What does it cost to align the spins of Fm⁵⁹⁺?

Fm⁵⁹⁺ (niobium-like fermium) has 41 electrons and a fixed nucleus, with H = Σᵢ(−½∇ᵢ² − 100/rᵢ) + W (continuum, nonrelativistic, atomic units), where W sums 1/rᵢⱼ over 820 pairs. Bound the lowest energy E(S) at total spin S = 1/2, 7/2, 13/2, 19/2, 25/2, 31/2, 39/2 and 41/2, and compare it with the ground state's, E₀.

Bounds, including those on the percentage cost of full polarization, are rounded outwards (lower ones down, upper ones up). Gaps and percentages come from the printed numbers.

The Hartree–Fock determinant [Kr] 4d⁵ ⁶S gives E₀ ≤ −28550. A multiplet of spin S or more has a component with 41/2 + S electrons up and 41/2 − S down, which fill levels separately. Without W, shell n holds n² of each at −5000/n²:

S | up, by shell | down, by shell | Σ 1/(2n²) | E(S) ≥
1/2 | 1 + 4 + 9 + 7 | 1 + 4 + 9 + 6 | 109/32 | −34063
7/2 | 1 + 4 + 9 + 10 | 1 + 4 + 9 + 3 | 109/32 | −34063
13/2 | 1 + 4 + 9 + 13 | 1 + 4 + 9 | 109/32 | −34063
19/2 | 1 + 4 + 9 + 16 | 1 + 4 + 6 | 10/3 | −33334
25/2 | 1 + 4 + 9 + 16 + 3 | 1 + 4 + 3 | 242/75 | −32267
31/2 | 1 + 4 + 9 + 16 + 6 | 1 + 4 | 78/25 | −31200
39/2 | 1 + 4 + 9 + 16 + 10 | 1 | 27/10 | −27000
41/2 | 1 + 4 + 9 + 16 + 11 | 0 | 111/50 | −22200

This already excludes S ≥ 39/2 for the ground state. Smearing the 41 electrons to Gaussians of width s lowers their repulsion, and their difference from a screening charge (charges q shaped like exp(−r²/a²)) has a positive Coulomb energy. Dropping that square gives Onsager's inequality W ≥ Σᵢu(rᵢ) − D, with u(r) = maxₛ[Σq erf(r/√(a² + s²))/r − 1/(√(2π)s)] and D = ΣΣqq′/√(π(a² + a′²)). That leaves independent electrons, whose lowest levels we add up. In −½∇² − 100/r + u with no condition on the spin, (q, a) = (1.6, 0.014), (5.7, 0.04), (15.9, 0.1), (17.6, 0.24) gives D ≤ 5208.98 and, per electron, the lower bounds 1s² −4547.64, 2s² −910.65, 2p⁶ −889.58, 3s² −324.36, 3p⁶ −314.00, 3d¹⁰ −294.53, 4s² −157.40, 4p⁶ −152.50, 4d⁵ −143.60, so E₀ ≥ −23679.88 − 5208.98 ≥ −28889.

Refitting the screening for each S, and taking a determinant of that spin, brackets each excitation energy:

S | determinant | E(S) ≤ | E(S) ≥ | E(S) − E₀
1/2 | [Kr] 4d⁵ | −28549 | −28889 | 0 to 340
7/2 | [Ar] 3d¹⁰ 4s² 4p⁵ 4d⁵ 4f | −28531 | −28869 | 0 to 358
13/2 | [Ar] 3d¹⁰ 4s 4p³ 4d⁵ 4f⁴ | −28470 | −28804 | 0 to 419
19/2 | [Ar] 3d⁷ 4s 4p³ 4d⁵ 4f⁷ | −27996 | −28313 | 237 to 893
25/2 | [Ne] 3s² 3p⁵ 3d⁵ 4s 4p³ 4d⁵ 4f⁷ 5s 5p² | −27364 | −27659 | 891 to 1525
31/2 | [Ne] 3s 3p³ 3d⁵ 4s 4p³ 4d⁵ 4f⁷ 5s 5p³ 5d² | −26657 | −26926 | 1624 to 2232
39/2 | 1s² 2s 2p³ 3s 3p³ 3d⁵ 4s 4p³ 4d⁵ 4f⁷ 5s 5p³ 5d⁵ 5f | −23268 | −23467 | 5083 to 5621
41/2 | 1s 2s 2p³ 3s 3p³ 3d⁵ 4s 4p³ 4d⁵ 4f⁷ 5s 5p³ 5d⁵ 5f² | −18713 | −18874 | 9676 to 10176

Here are the certificates for four of these rows. For S = 13/2, (q, a) = (1.9, 0.015), (6.3, 0.044), (17.6, 0.11), (15.4, 0.25) and D ≤ 5327.09 (the unrounded sum of self-energies near 96.0, 360, 1123, 378 and cross terms near 291, 340, 132, 1056, 431, 1120). For S = 19/2, (q, a) = (1.6, 0.014), (6.4, 0.041), (14, 0.11), (18.8, 0.23) and D ≤ 5044.60 (the unrounded sum of self-energies near 72.9, 399, 711, 613 and cross terms near 267, 228, 147, 861, 581, 1165). For S = 31/2, (q, a) = (2.1, 0.016), (8.5, 0.051), (15, 0.15), (15.2, 0.33) and D ≤ 4328.71 (the unrounded sum of self-energies near 110, 565, 598, 279 and cross terms near 377, 236, 109, 908, 437, 710). For S = 41/2, (q, a) = (1.7, 0.023), (5.6, 0.064), (16.1, 0.16), (17.5, 0.37) and D ≤ 3335.22 (the unrounded sum of self-energies near 50.1, 195, 646, 330 and cross terms near 158, 191, 90.6, 590, 294, 789). Lower bounds on the filled levels:

subshell | S = 13/2 | S = 19/2 | S = 31/2 | S = 41/2
1s | 1↑ 1↓ −4544.02 | 1↑ 1↓ −4558.39 | 1↑ 1↓ −4593.00 | 1↑ −4703.58
2s | 1↑ 1↓ −906.98 | 1↑ 1↓ −919.19 | 1↑ 1↓ −947.31 | 1↑ −1003.18
2p | 3↑ 3↓ −885.98 | 3↑ 3↓ −898.76 | 3↑ 3↓ −928.13 | 3↑ −992.52
3s | 1↑ 1↓ −321.31 | 1↑ 1↓ −327.07 | 1↑ −345.30 | 1↑ −368.36
3p | 3↑ 3↓ −310.86 | 3↑ 3↓ −317.15 | 3↑ −336.36 | 3↑ −361.94
3d | 5↑ 5↓ −291.14 | 5↑ 2↓ −298.91 | 5↑ −320.28 | 5↑ −349.32
4s | 1↑ −155.77 | 1↑ −157.95 | 1↑ −166.34 | 1↑ −175.76
4p | 3↑ −150.83 | 3↑ −153.14 | 3↑ −161.90 | 3↑ −172.13
4d | 5↑ −141.83 | 5↑ −144.39 | 5↑ −153.98 | 5↑ −165.09
4f | 4↑ −130.48 | 7↑ −133.09 | 7↑ −144.21 | 7↑ −155.25
5s | empty | empty | 1↑ −96.61 | 1↑ −100.54
5p | empty | empty | 3↑ −94.29 | 3↑ −98.53
5d | empty | empty | 2↑ −90.19 | 5↑ −94.69
5f | empty | empty | empty | 2↑ −89.52

So E(13/2) ≥ −23476.39 − 5327.09 ≥ −28804, E(19/2) ≥ −23268.08 − 5044.60 ≥ −28313, E(31/2) ≥ −22596.45 − 4328.71 ≥ −26926 and E(41/2) ≥ −15538.07 − 3335.22 ≥ −18874. As −28313 > −28550, every ground state of Fm⁵⁹⁺ has S ≤ 17/2. S = 13/2 is not excluded: its determinant is 80 above the best one, but its gap is 334. Between neighbouring rows the bounds prove E(13/2) < E(19/2), E(19/2) < E(25/2), E(25/2) < E(31/2), E(31/2) < E(39/2) and E(39/2) < E(41/2).

Each gap, split by evaluating the steps in the determinant, against its exchange energy X (uncertified):

S | gap | smearing loss | dropped square | the rest | X | gap/X
1/2 | 340 | 150 | 187 | 3 | 360 | 0.94
7/2 | 338 | 149 | 187 | 2 | 362 | 0.93
13/2 | 334 | 146 | 186 | 2 | 368 | 0.91
19/2 | 317 | 138 | 177 | 2 | 360 | 0.88
25/2 | 295 | 128 | 165 | 2 | 348 | 0.85
31/2 | 269 | 114 | 152 | 3 | 342 | 0.79
39/2 | 199 | 82 | 115 | 2 | 311 | 0.64
41/2 | 161 | 60 | 99 | 2 | 287 | 0.56

From S = 1/2 to 41/2 the antiparallel pairs, which no Fermi hole keeps apart, go from 420 to 0, and the smearing loss from 42% to 21% of X. Full polarization costs between 33.8% and 35.3% of the total binding energy.